Delsarte–Yudin bounds for 38 particles on the sphere S³ with the Riesz repulsion 1/r⁶

N = 38 classical particles lie on the unit sphere in ℝ⁴, and r is the chord between two. The energy E sums 1/r⁶ over all 703 pairs, and E₀ is its minimum.

Bounds are rounded outwards (lower ones down, upper ones up). Gaps come from the printed bounds, and shares of the gap are rounded so that they add up.

With t = x·y = 1 − r²/2, a pair has f(t) = 1/(2 − 2t)³. The zonal polynomials of S³ are P₁ = t, P₂ = (4t² − 1)/3, P₃ = 2t³ − t, P₄ = (16t⁴ − 12t² + 1)/5, P₅ = (16t⁵ − 16t³ + 3t)/3, P₆ = (64t⁶ − 80t⁴ + 24t² − 1)/7, … By the addition theorem, each structure factor S_k = 1 + (1/19) Σ_pairs P_k(t) is a sum of squares. For h = Σ c_k P_k,
E = 722 c₀ − 19 h(1) + Σ_pairs (f − h) + 19 Σ_(k≥1) c_k S_k,
so E₀ ≥ 722 c₀ − 19 h(1) if h ≤ f and c₁, c₂, … ≥ 0.

Where should h touch f? The uniform moments are ⟨t^j⟩ = 0, 1/4, 0, 1/8, 0, 5/64, 0, … If S₁ to S_m vanished, a particle's 37 partners would have Σ t^j = 38⟨t^j⟩ − 1 = −1, 17/2, −1, 15/4, −1, 63/32, −1, … up to j = m. Rule m, the Gauss or Radau quadrature for these sums, puts w partners at each root t of a polynomial. As f's derivatives are nonnegative, its Hermite interpolant there is an h ≤ f. Each has c_k ≥ 0, and proves E₀ ≥ 19 Σ w f. The last column is the rule's own 1 + Σ w P_(m+1)(t), which no real configuration can make negative. All entries are calculated from the unrounded t and w.
m | polynomial | t (w) | f(t) | lower bound | S_(m+1)
1 | 37t + 1 | −1/37 (37) | 0.1154 | 81 | −11
2 | (t + 1)(24t − 5) | −1 (7.21), 5/24 (29.79) | 0.01563, 0.2519 | 144 | −12
3 | 22t² + 2t − 5 | −0.524 (17.79), 0.433 (19.21) | 0.03529, 0.6873 | 262 | −5.5
4 | (t + 1)(30t² − 6t − 5) | −1 (2.45), −0.320 (19.66), 0.520 (14.89) | 0.01563, 0.05431, 1.133 | 341 | −5.1
5 | 24t³ + 6t² − 10t − 1 | −0.738 (8.13), −0.097 (17.43), 0.585 (11.43) | 0.02381, 0.09480, 1.744 | 414.0 | −1.8
6 | (t + 1)(144t³ + 6t² − 54t − 1) | −1 (0.89), −0.624 (9.78), −0.018 (15.85), 0.601 (10.47) | 0.01563, 0.02916, 0.1183, 1.972 | 433.5 | 0.66
At m = 7, 64t⁴ + 80t³ − 18t² − 30t − 1 has a root outside (−1, 1). Rule 6 has S₈ = 6.3, S₉ = −0.52, S₁₀ = −0.82, S₁₁ = 0.33, S₁₂ = 1.8.

For an explicit h of degree 5, round the nodes to −0.7, −0.7, −0.1, −0.1, 0.6, 0.6 (doubled where h is tangent). Calculated unrounded and shown to 4 decimals, f's divided differences are
order 0: 0.0254, 0.0254, 0.0939, 0.0939, 1.9531, 1.9531
order 1: 0.0449, 0.1141, 0.2561, 2.656, 14.6484
order 2: 0.1154, 0.2367, 3.4284, 17.132
order 3: 0.2022, 2.4552, 19.5766
order 4: 1.7331, 13.1703
order 5: 8.7979
h = 0.0254 + 0.0449(t + 0.7) + 0.1154(t + 0.7)² + 0.2022(t + 0.7)²(t + 0.1) + 1.7331(t + 0.7)²(t + 0.1)² + 8.7979(t + 0.7)²(t + 0.1)²(t − 0.6)
= 0.1059 − 0.0202t − 1.3616t² + 1.3915t³ + 10.531t⁴ + 8.7979t⁵
= 1.0819 + 3.4249 P₁ + 4.9025 P₂ + 5.0947 P₃ + 3.2909 P₄ + 1.6496 P₅.
Here f − h = (t + 0.7)²(t + 0.1)²(t − 0.6)² f⁽⁶⁾(ξ)/720 ≥ 0, h(1) = 19.4445 and E₀ ≥ 411.

Rule 6 violates S₉ ≥ 0. Linear programs go further, with h ≤ f proved in interval arithmetic.
degree | k > 6 held at S_k ≈ 0 | nearest shells t (w) with w ≥ 0.01, uncertified | lower bound | next S_k ≤ −0.002 (k ≤ 22) | seconds
9 | 9 | −0.617 (9.75), −0.016 (15.76), 0.602 (10.45) | 433.9 | S₁₀ = −1.4 | 0.05
10 | 9, 10 | −0.386 (3.82), 0.007 (14.5), 0.604 (10.31) | 435.9 | S₁₁ = −0.80 | 0.06
11 | 9, 10, 11 | −0.234 (5.08), 0.035 (12.28), 0.605 (10.22) | 437.1 | S₁₈ = −0.51 | 0.06
18 | 9, 10, 11, 18 | −0.225 (5.22), 0.037 (12.08), 0.605 (10.21) | 437.1 | – | 0.08

The best of 1000 numerical descents has, numerically, 5 kinds of site (12 + 8 + 6 + 6 + 6), with t from −1 to 0.678. Its verified energy gives 437.1 ≤ E₀ ≤ 455.4. Relative to the upper bound, the gap is 82% at degree 1, 68% at 2, 42% at 3, 25% at 4, 9.1% at 5, 4.8% at 6, 4.7% at 9, 4.3% at 10, 4.0% at 11 and 4.0% at 18.

Of the remaining gap of 18.3, Σ (f − h) supplies 63.3% (all shares are uncertified, and from unrounded values). Here the trial's pairs are assigned to the relaxed optimum's nearest shell in t:
r | partners, relaxed | partners, trial | share of gap
0.889 | 10.2 | 10.11 | 50.2%
1.388 | 12.1 | 10.42 | 9.6%
1.565 | 5.22 | 7.26 | 0.6%
1.815 | 8.54 | 7.16 | 0.6%
1.979 | 0.44 | 1.58 | 2.3%
2.000 | 0.50 | 0.47 | under 0.1%
The S_k supply 36.7%, with 3.7% from those that the next table leaves out. Forbidding P_k at degree 18 adds the last column to the relative gap. A 0 means zero within the solvers' tolerance.
k | c_k | relaxed S_k | trial S_k | share of gap | loss
1 | 3.69 | 0 | 6.3×10⁻⁶ | under 0.1% | 91%
2 | 5.47 | 0 | 0.0027 | 1.5% | 74%
4 | 4.19 | 0 | 0.014 | 6.1% | 35%
5 | 2.23 | 0 | 0.0064 | 1.5% | 19%
6 | 0.691 | 0 | 0.094 | 6.8% | 3.1%
7 | 0 | 1.1 | 1.8 | 0% | 0
8 | 0 | 5.1 | 3.5 | 0% | 0
9 | 0.152 | 0 | 0.46 | 7.3% | 0.26%
10 | 0.187 | 0 | 0.50 | 9.8% | 0.58%

No slack term can exceed the gap, so a ground state has every r ≥ 0.57 (by interval bounds on the last f − h; the trial's least is 0.802) and S₁ ≤ 18.3/(19c₁) ≤ 0.27, or |Σx| ≤ 3.3.